How much frustration a ferromagnet on the stacked checkerboard lattice survives, J = (−1, J₂, −0.5)

Spins 1/2 sit on the infinite stacked checkerboard lattice (identical layers directly above each other). Its 3D cell has two sites (A1, A2), and A2(1,0,0) is A2 shifted by (1,0,0) cells. Each cell's eight bonds form three symmetry classes:
class 1, J₁ = −1: A1–A2, A1–A2(1,0,0), A1–A2(0,1,0), A1–A2(1,1,0) (in a layer, making sheets)
class 2, J₂ > 0: A1–A1(0,1,0), A2–A2(1,0,0) (in a layer, making chains)
class 3, J₃ = −0.5: A1–A1(0,0,1), A2–A2(0,0,1) (between layers, making chains)
H = Σ J Sᵢ·Sⱼ counts each bond once, with ħ = 1. Bound J₂*, the largest J₂ at which the fully polarized state is a ground state.

Bounds are rounded outwards (lower ones down, upper ones up). Gaps and percentages come from the printed bounds.

Let p₁, p₂, p₃ average the singlet projector Π = 1/4 − S·S by class. A cell's energy exceeds the polarized state's by 4p₁ − 2J₂p₂ + p₃. Three spins obey aΠ₁₂ + bΠ₂₃ ≥ Π₁₃/(1/a + 1/b) for a, b > 0, like conductances in series. The path A1–A2(1,1,0)–A1(0,1,0) spans a class-2 bond. Sharing each ferromagnetic coupling among that path's symmetry copies gives 1 to each of its two class-1 bonds. So J₂* ≥ 1/(2 × 1) = 1/2.

To test a magnon, tilt the spins by small angles proportional to u = 1, 0 on A1, A2, changing sign with each step along the second axis. A bond's Π is then proportional to (Δu)², and by class Σ(Δu)² is 4 × 1² = 4, 4 and 0. So J₂* ≤ 4/4 = 1.

Each of these optimized states lies below the polarized one for J₂ over its entry, by interval arithmetic.
state | J₂* ≤
two magnons over 3000 nearby relative positions, with Bloch phases (180°, 180°, 0°) per cell | 0.913
three magnons over 9000 nearby relative positions, with Bloch phases (0°, 0°, 0°) per cell | 0.924
four magnons over 12000 nearby relative positions, with Bloch phases (180°, 180°, 0°) per cell | 0.967
four unentangled spins, repeated by (1,1,0) (1,−1,0) (0,0,1), with p₂ = 0.50 | 1.001
two 12-site clusters, repeated by (2,0,−1) (1,1,2) (0,2,−1), with p₂ = 0.65 | 0.838
one 16-site cluster joined by four 4-site gates, repeated by (1,1,0) (1,−1,2) (1,−1,−2), with p₂ = 0.64 | 0.793

Spread the coefficients of 4p₁ − 2J₂p₂ + p₃ over a cluster to make an operator W, perhaps with added terms whose weights cancel over equivalent places. If W ≥ 0, then summing its symmetry copies shows that no state lies below the polarized one, so J₂* ≥ J₂. Here are six of 46 clusters tried with tuned weights, each the best trade-off of bound and simplicity in its size range, except IV, picked as a weaker contrast:
I, a triangle with three of its 16 neighbours: A1, A2, A1(0,−1,0), A2(1,0,0), A2(0,0,1), A2(0,0,−1)
II, a class-2 bond with six of its twelve neighbours: A1, A1(0,1,0), A2(0,1,0), A2(1,1,0), A1(0,0,1), A1(0,0,−1), A1(0,1,1), A1(0,1,−1)
III, A1 with its eight neighbours and two further sites: A1, A2, A2(1,0,0), A1(0,−1,0), A2(0,1,0), A2(1,1,0), A1(0,1,0), A1(0,0,1), A1(0,0,−1), A2(0,0,1), A2(0,0,−1)
IV, a tetrahedron with eight of its 20 neighbours: A1, A2, A1(0,−1,0), A2(1,0,0), A1(0,0,1), A1(0,0,−1), A2(0,0,1), A2(0,0,−1), A1(0,−1,1), A1(0,−1,−1), A2(1,0,1), A2(1,0,−1)
V, A1 with its eight neighbours and four further sites: A1, A2, A2(1,0,0), A1(0,−1,0), A2(0,1,0), A2(1,1,0), A1(0,1,0), A1(0,0,1), A1(0,0,−1), A2(0,0,1), A2(0,0,−1), A1(0,−1,1), A1(0,−1,−1)
VI, a class-3 bond with 13 of its 14 neighbours: A1, A1(0,0,1), A2, A2(0,0,1), A2(1,0,0), A2(1,0,1), A1(0,−1,0), A1(0,−1,1), A2(0,1,0), A2(0,1,1), A2(1,1,0), A2(1,1,1), A1(0,1,0), A1(0,1,1), A1(0,0,−1)
The table has the best J₂ at which a search by Newton's method certified each, to 0.001, with the number of free weights in brackets.
cluster | sites | equal weights | tuned weights | added pair terms | added four-site terms | gap relative to 0.793 | seconds
I | 6 | 0.558 | 0.578 (2) | none free | none free | 27% | 0.2
II | 8 | 0.195 | 0.581 (2) | none free | none free | 27% | 2
III | 11 | 0.478 | 0.635 (12) | 0.649 (25) | not run | 18% | 6
IV | 12 | 0.579 | 0.586 (2) | none free | not run | 26% | 0.8
V | 13 | 0.592 | 0.641 (15) | 0.656 (35) | not run | 17% | 26
VI | 15 | 0.630 | 0.652 (9) | 0.665 (21) | not run | 16% | 54

At J₂ = 0.65, number the sites of VI from 1 to 15 and share out these weights evenly:
Π, class 1, total 4: 1.46 over 1–3, 1–5, 1–9, 1–11; 1.11 over 2–4, 2–6, 2–10, 2–12; 0.85 over 3–7, 5–7, 9–13, 11–13; 0.58 over 4–8, 6–8, 10–14, 12–14
Π, class 2, total −1.3: −0.53 over 1–7, 1–13; −0.36 over 2–8, 2–14; −0.23 over 3–5, 9–11; −0.18 over 4–6, 10–12
Π, class 3, total 1: 0.56 over 1–2; 0.17 over 1–15; 0.3 over 3–4, 5–6, 9–10, 11–12; −0.03 over 7–8, 13–14
Interval Cholesky factorization proves W ≥ 0.00075 outside the polarized multiplet, where it vanishes, so J₂* ≥ 0.65. The table's 0.652 comes from a separate certificate at that J₂, with the weights tuned to seven decimals.

The best lower bound is the table's entry for VI with added pair terms, whose certificate isn't printed. So 0.665 ≤ J₂* ≤ 0.793. Cluster VI closes 56% of the distance from 0.5 to 0.793. The softest single magnon found would put the threshold at 1.000, which the state of one 16-site cluster joined by four 4-site gates proves too high by at least 0.207.